A moment bootstrap for the Hubbard model on the chain of corner-sharing tetrahedra at n = 5/3

Spin-½ electrons move on an infinite one-dimensional lattice with sites A, B and C in each cell. Each cell's bonds, with the far end's cell offset in brackets, are of three types:
  α: A–B, A–C, B–A(1), C–A(1)
  β: B–C
  γ: A–A(1)
Coordination numbers are 6 for A, and 3 for B and C.

  H = −Σ_bonds t T_ij + Σ_sites U d_i,

with T_ij = Σ_σ (c†_iσ c_jσ + h.c.), n_i = n_i↑ + n_i↓ and d_i = n_i↑ n_i↓. Here t = 1 and U = 8. There are n = 5/3 electrons per site, or 5 per cell, and e is the ground-state energy per site. Which families of operators raise the lower bound on e most?

Bounds on e are rounded outwards (lower ones down, upper ones up). Gaps and percentages come from the rounded bounds.

For any operators O_a, the matrix ⟨O_a† O_b⟩ is positive semidefinite. The expectation values (moments) of a ground state averaged over the symmetries of H obey this. So the least energy of all symmetric moments that do, and that have the given density, is a lower bound, which a sum of squares certifies. Sites are named by position, so B1 is site B of cell 1. The equations of motion
  [c↑(A1), H] = −[c↑(A0) + c↑(B0) + c↑(C0) + c↑(B1) + c↑(C1) + c↑(A2)] + 8 n↓(A1) c↑(A1),
  [c↑(B0), H] = −[c↑(A0) + c↑(C0) + c↑(A1)] + 8 n↓(B0) c↑(B0)
suggest which O to try.

Positive density matrices on single bonds, kept throughout, give e ≥ 3.89052. At that optimum the amplitudes g = ⟨c†_i↑ c_j↑⟩ around site A have Σg² = 4 × 0.177² + 2 × 0.250² ≈ 0.250, above Pauli's limit ⟨n↑⟩(1 − ⟨n↑⟩) = 0.750 × 0.250 ≈ 0.188. Operators are taken from windows: those of radius 0 to 2, counted in bonds, around the sites A0 B0 C0 A1 B1 hold 5, 10 and 16 sites. Taking as O every c_i and c†_i in the largest window gives 4.76755. That optimum has Σg² = 4 × 0.081² + 2 × 0.172² ≈ 0.085. The site is empty, spin up, spin down or doubly occupied with probabilities 0.0015, 0.3638, 0.3638 and 0.2709, for which Cauchy–Schwarz allows 0.3638(√0.0015 + √0.2709)² ≈ 0.114. Adding b_iσ = (2n_i,−σ − 1)c_iσ gives 4.76905. With windows of radius 0, 1 and 2 this bound is 4.76755, 4.76878 and 4.76905.

Upper bounds come from trial states. Uncorrelated sites, filled at random so as to minimize just the on-site terms, have energy 16/3. A Hartree–Fock state (local spins up to 0.33, a net spin of 0.17 per site) gives e ≤ 4.79248. A matrix-product state of bond dimension 16 gives e ≤ 4.79248, with Sᶻ = 1/2 per cell. A gap is the distance from a lower bound to 4.79248, relative to the energy 16/3 − 4.79248 ≈ 0.54085 gained over the uncorrelated sites.

Each round now tries every remaining family and keeps the best. One-site operators fill the window of radius 1, and the others that of radius 0, which has 7 bonds. Here a pair i, j is a bond; a triple i, j, k is any three connected sites; l is two bonds from i; ñ_i = n_i − 1; S is the spin. Adjoints and all spin components are included. The 4-site ρ is the density matrix of the sites A0 B0 C0 A1. A ground state also has ⟨[H, O]⟩ = 0, which is tried for number-conserving O of low degree whose equation needs no new moments. Each entry is the rise of the rounded lower bound, in percent of the distance 0.02343 from 4.76905 to the upper bound, and 0 stands for anything under 0.05.
family | new moments at first | round 1 | round 2 | round 3 | round 4 | round 5 | round 6
{n_i, n_i², S_i, c†_i c_j} | 113 | 21.3 | 1.7 | 0.9 | 0.3 | 1.6 | 1.0
{c_i c_i, c_i c_j} | 48 | 0 | 0 | 2.9 | 1.4 | 2.3 | 0
ñ_i c_j | 131 | 4.9 | 4.7 | kept | kept | kept | kept
S_i c_j | 146 | 46.5 | kept | kept | kept | kept | kept
c†_i c_j c_j | 137 | 9.5 | 4.0 | 1.5 | 0.7 | 0.7 | 0.5
{c†_i b_j, b†_i b_j} | 218 | 16.3 | 1.5 | 0.9 | 0.3 | 0.8 | 0.3
S_i b_j | 146 | 43.1 | 4.6 | 4.4 | kept | kept | kept
ñ_i ñ_j c_k | 572 | 0.2 | 0.3 | 1.0 | 1.4 | 2.0 | 1.5
c_i c_j c_k | 152 | 0 | 0 | 0.2 | 0.2 | 0.2 | 0.2
S_i c_l | 137 | 0 | 2.7 | 2.1 | 2.5 | kept | kept
4-site ρ | 278 | 9.5 | 3.8 | 3.2 | 1.5 | 2.5 | kept
⟨[H, O]⟩ = 0 | 0 | 11.1 | 2.3 | 2.0 | 2.2 | 1.7 | 1.8
Once ñ_i c_j is in, the gain from {c_i c_i, c_i c_j} grows from 0% to 2.9%. Once S_i c_j is in, the gain from S_i c_l grows from 0% to 2.7%. Most of what S_i b_j offered in round 1 is also supplied by S_i c_j. Most of what {n_i, n_i², S_i, c†_i c_j} offered in round 1 is also supplied by S_i c_j.

In the ladder each row adds to those above it. The last columns are some uncertified means at one optimum. Sums and limits use their unrounded values.
added | moments | largest matrix | seconds for this solve alone | lower bound | gap | d_i on A | d_i on B and C | T_ij on α | T_ij on β | S_i·S_j on γ | Σg² | its Cauchy–Schwarz limit
bonds only | 30 | 4 | <0.1 | 3.89052 | 167% | 0.500 | 0.750 | 0.707 | 0.500 | 0.000 | 0.250 | 0.125
c_i | 46 | 16 | <0.1 | 4.76755 | 4.6% | 0.271 | 0.865 | 0.323 | −0.269 | −0.344 | 0.085 | 0.114
b_i | 82 | 32 | <0.1 | 4.76905 | 4.3% | 0.280 | 0.861 | 0.333 | −0.279 | −0.330 | 0.080 | 0.112
S_i c_j | 228 | 46 | 0.1 | 4.77995 | 2.3% | 0.308 | 0.846 | 0.375 | −0.308 | 0.063 | 0.063 | 0.111
ñ_i c_j | 384 | 60 | 0.2 | 4.78105 | 2.1% | 0.311 | 0.844 | 0.379 | −0.311 | 0.075 | 0.061 | 0.111
S_i b_j | 610 | 74 | 0.5 | 4.78209 | 1.9% | 0.314 | 0.843 | 0.383 | −0.314 | 0.089 | 0.060 | 0.111
S_i c_l | 831 | 80 | 0.9 | 4.78268 | 1.8% | 0.315 | 0.842 | 0.385 | −0.315 | 0.087 | 0.060 | 0.111
4-site ρ | 1030 | 80 | 2 | 4.78327 | 1.7% | 0.316 | 0.842 | 0.386 | −0.315 | 0.099 | 0.059 | 0.111
⟨[H, O]⟩ = 0 | 1030 | 80 | 2 | 4.78369 | 1.6% | 0.307 | 0.847 | 0.386 | −0.306 | 0.104 | 0.058 | 0.106
all the others at once | 2212 | 115 | 8 | 4.78415 | 1.5% | 0.309 | 0.846 | 0.388 | −0.309 | 0.107 | 0.058 | 0.108

From the bound 4.78369 after round 6, leaving out b_i costs 0.01026; c_i costs 0.00380; S_i c_j costs 0.00108; ñ_i c_j costs 0.00081; S_i c_l costs 0.00075; S_i b_j costs 0.00063; 4-site ρ costs 0.00060; ⟨[H, O]⟩ = 0 costs 0.00042.

The gap 0.00833 of the best bound splits among the terms of H by the difference of their uncertified means:
term | coefficient per site | mean in the bound | in the best trial state | part of the gap
d_i on A | 8/3 | 0.30903 | 0.33488 | 0.0689
d_i on B and C | 16/3 | 0.84550 | 0.83256 | −0.0690
T_ij on α bonds | −4/3 | 0.38777 | 0.41628 | −0.0380
T_ij on β bonds | −1/3 | −0.30873 | −0.33488 | 0.0087
T_ij on γ bonds | −1/3 | 0.40533 | 0.29234 | 0.0377

Result: 4.78415 ≤ e ≤ 4.79248, a gap of 1.5%.